Ten quantum particles joined as a tree with six leaves: bounds from springs

Ten distinguishable particles of mass 1 move in the two-dimensional continuum at zero total momentum. They are bonded along 1–2, 1–3, 2–5, 3–4, 5–6, 5–7, 5–8, 5–9, 5–10, and H = Σpᵢ²/2mᵢ + Σ_bonds v(r), with ħ = 1. Bound the ground-state energy E for v = −1/r and v = r⁶.

Bounds are rounded outwards (lower ones down, upper ones up), and the constants in their formulas in the safe direction. Percentages come from the printed numbers.

If the kinetic energy is at least Σap², with each p conjugate to its bond, then E is at least the sum of the lowest levels e(a) of ap² + v. The naive split divides each particle's 1/2m equally among its bonds. Any springs kr²/2 on the bonds give a split that wastes nothing: if their ground state has ⟨r²⟩ = D on a bond, then a = kD²/2 and p = Σₗ⟨rₗ·r⟩pₗ/⟨r²⟩ (optimized Hall–Post). In the tables D, a and e are rounded down in turn, and sums count each bond of a row. For k = 1 the normal modes' z = ω² solve (z − 1)⁵(z⁴ − 13z³ + 51z² − 65z + 10) = 0, and are 0.177, 1, 1, 1, 1, 1, 2.29, 3.50, 7.04, so Σω = ΣD ≈ 11.46.
bonds | naive a | D | a
1–2 | 1/4 + 1/4 = 1/2 | 1.27163 | 0.80852
1–3 | 1/4 + 1/4 = 1/2 | 1.29136 | 0.83380
2–5 | 1/4 + 1/12 = 1/3 | 1.17441 | 0.68961
3–4 | 1/4 + 1/2 = 3/4 | 1.35777 | 0.92176
5–6, 5–7, 5–8, 5–9, 5–10 | 1/12 + 1/2 = 7/12 | 1.27238 | 0.80947

For v = −1/r, scaling gives e(a) = −1/a. The best springs obey k ∝ 1/D^(3/2), solved by iteration (0.1 s) and rounded.
bond | naive e | e at k = 1 | tuned k | D | a | e
1–2 | −2.0000 | −1.2369 | 0.75 | 1.4597 | 0.7990 | −1.2516
1–3 | −2.0000 | −1.1994 | 0.66 | 1.5900 | 0.8342 | −1.1988
2–5 | −3.0000 | −1.4501 | 1 | 1.2066 | 0.7279 | −1.3739
3–4 | −1.3334 | −1.0849 | 0.51 | 1.8876 | 0.9085 | −1.1008
5–6 (×5) | −1.7143 | −1.2354 | 0.74 | 1.4747 | 0.8046 | −1.2429
Summing over bonds gives E ≥ −16.9049 (naive), −11.1483 (k = 1) and −11.1396 (tuned k). Parabolas α + 0.325 kr²/2 that touch v lie above it, so envelope theory gives Σα + Σω ≤ −8.3542 + 9.7702 × √0.325, and E ≤ −2.7843. A Gaussian with variances sD has ⟨H⟩ ≤ 2.4426/s − 9.2447/√s, so E ≤ −8.7472 at s = 0.279. Write it as exp(−ρ²/4s). Any function of this hyperradius ρ sees at most −0.54280∇² − 37.560/ρ in 18 dimensions, the operator that reproduces those terms, so E ≤ −8.9931. On a tree, a product of two-body ground states has no cross terms, so E ≤ 9 e(1) ≤ −9.0000.
Thus −11.1396 ≤ E ≤ −9.0000. Relative to the best upper bound, the three splits fall short by 88%, 24% and 24%, and the envelope misses by 69%. Tuning the springs closes under 1% of the gap left at k = 1.

For v = r⁶, scaling gives e(a) ≥ 2.60938 a^(3/4). The best springs obey k ∝ D², solved by iteration (0.1 s) and rounded.
bond | naive e | e at k = 1 | tuned k | D | a | e
1–2 | 1.551 | 2.2248 | 0.94 | 1.31511 | 0.81287 | 2.2338
1–3 | 1.551 | 2.2768 | 0.95 | 1.32430 | 0.83304 | 2.2752
2–5 | 1.144 | 1.9746 | 0.86 | 1.25569 | 0.67800 | 1.9496
3–4 | 2.102 | 2.4547 | 1 | 1.35953 | 0.92416 | 2.4595
5–6 (×5) | 1.741 | 2.2268 | 0.94 | 1.31341 | 0.81077 | 2.2295
Summing over bonds gives E ≥ 15.053 (naive), 20.0649 (k = 1) and 20.0656 (tuned k). Parabolas α + 3.32 kr²/2 that touch v lie below it, so envelope theory gives Σα + Σω ≥ −6.744 + 11.106 × √3.32, and E ≥ 13.492. A Gaussian with variances sD has ⟨H⟩ ≤ 2.7767/s + 980.09 s³, so E ≤ 21.120 at s = 0.175. Functions of its hyperradius see at most −0.61705∇² + 0.12375 ρ⁶ in 18 dimensions, so E ≤ 20.865. On a tree, a product of two-body ground states has no cross terms, so E ≤ 9 e(1) ≤ 23.485, as e(1) ≤ 2.60939.
Thus 20.0656 ≤ E ≤ 20.865. Relative to the best upper bound, the three splits fall short by 28%, 3.8% and 3.8%, and the envelope misses by 35%. Tuning the springs closes under 1% of the gap left at k = 1.